A one-dimensional cluster A₂B with contact forces

The real line holds two bosons A of mass 9 and one particle B of mass 2. H = Σpᵢ²/2mᵢ + Σgᵢⱼδ(xᵢ − xⱼ) over three pairs (ħ = 1), where g(AA) = −3 and g(AB) = −1. Is A₂B stable, and where is the bottom E of its spectrum?

Decimal bounds, including those on the margin of stability, are rounded outwards (lower ones down, upper ones up). Percentages come from the printed bounds.

A pair of reduced mass μ has the cusp exp(−κ|x|), with κ = −μg: κ(AA) = 3 × 9/2 = 27/2 and κ(AB) = 1 × 18/11 = 18/11. So A₂ is bound at −½ × 27/2 × 3 = −81/4 and AB is bound at −½ × 18/11 × 1 = −9/11.

Hall–Post: the internal kinetic energy is the sum of the pairs' relative ones with weights (mᵢ + mⱼ)/20, and each weight divides that pair's energy. That gives E ≥ −(81/4)/(9/10) − 2 × (9/11)/(11/20) = −6165/242 ≥ −25.4753.

Barta: E is at least the least Hψ/ψ of any positive ψ. The product ψ of the three cusps cancels every δ, and decays in each gap at the rate a = Σκ of the pairs spanning it. With vᵢ = −∂ᵢ ln ψ/mᵢ, the two orderings up to reflection have
ordering | a | v | Hψ/ψ = −Σ½mv² | probability
AAB | 333/22, 36/11 | −37/22, 29/22, 18/11 | −12321/968 − 7569/968 − 324/121 = −11241/484 | 37/41
ABA | 333/22, 333/22 | −37/22, 0, 37/22 | −12321/968 − 12321/968 = −12321/484 | 4/41
The least value, in ABA, proves E ≥ −12321/484 ≥ −25.4567. The probabilities go as 1/Πa, halved for ABA with no separate mirror image, and averaging gives E ≤ −42291/1804 ≤ −23.4429.

The v need not be a gradient. Squaring ∂ᵢ + mᵢvᵢ proves E ≥ −max Σ½mv² whenever the separation speeds of two neighbours, before and after their exchange, add up to at least −2g: 6 for AA and 2 for AB. The optimum rounds to this, with v reversed and negated in mirror images.
ordering | v | Σ½mv²
AAB | −1.69, 1.31, 1.7 | 23.4649
ABA | −1.61, 0, 1.61 | 23.3289
In AAB, for instance, AA has 2 × 3 = 6 and AB has 0.39 + 1.61 = 2 with ABA. Hence E ≥ −23.4649.

For an upper bound, let the rate in a gap depend freely on the two groups that it separates: a = 15.1 for A–AB and 3.4 for B–A₂.
ordering | probability | v | Σ½mv² | contacts Σga
AAB | 0.8988 | −151/90, 1.3, 1.7 | 23.16 | −45.3 − 3.4 = −48.7
ABA | 0.1012 | −151/90, 0, 151/90 | 25.33 | −15.1 − 15.1 = −30.2
The unrounded entries give E ≤ −23.4459, and sums of 3, 8 and 24 such functions, with identical particles told apart and then symmetrized, give −23.4469, −23.4474 and −23.4475 (0.49 s).

Against E ≤ −23.4475, relative gaps are 8.6% for Hall–Post, 8.6% for Barta and 0.014% for the unrounded v, whose bound is −23.4507 (7 ms). Uncertified, the optimum's multipliers (and the trial state) give probability 0.895 (0.898) to AAB and 0.105 (0.102) to ABA, while ⟨δ⟩ is 13.61 (13.61) for AA and 3.04 (3.04) for AB.

Thresholds are −81/4 for B + A₂ and −9/11 for A + AB. So A₂B is stable, by at least 3.1975 and at most 3.2007, against B + A₂.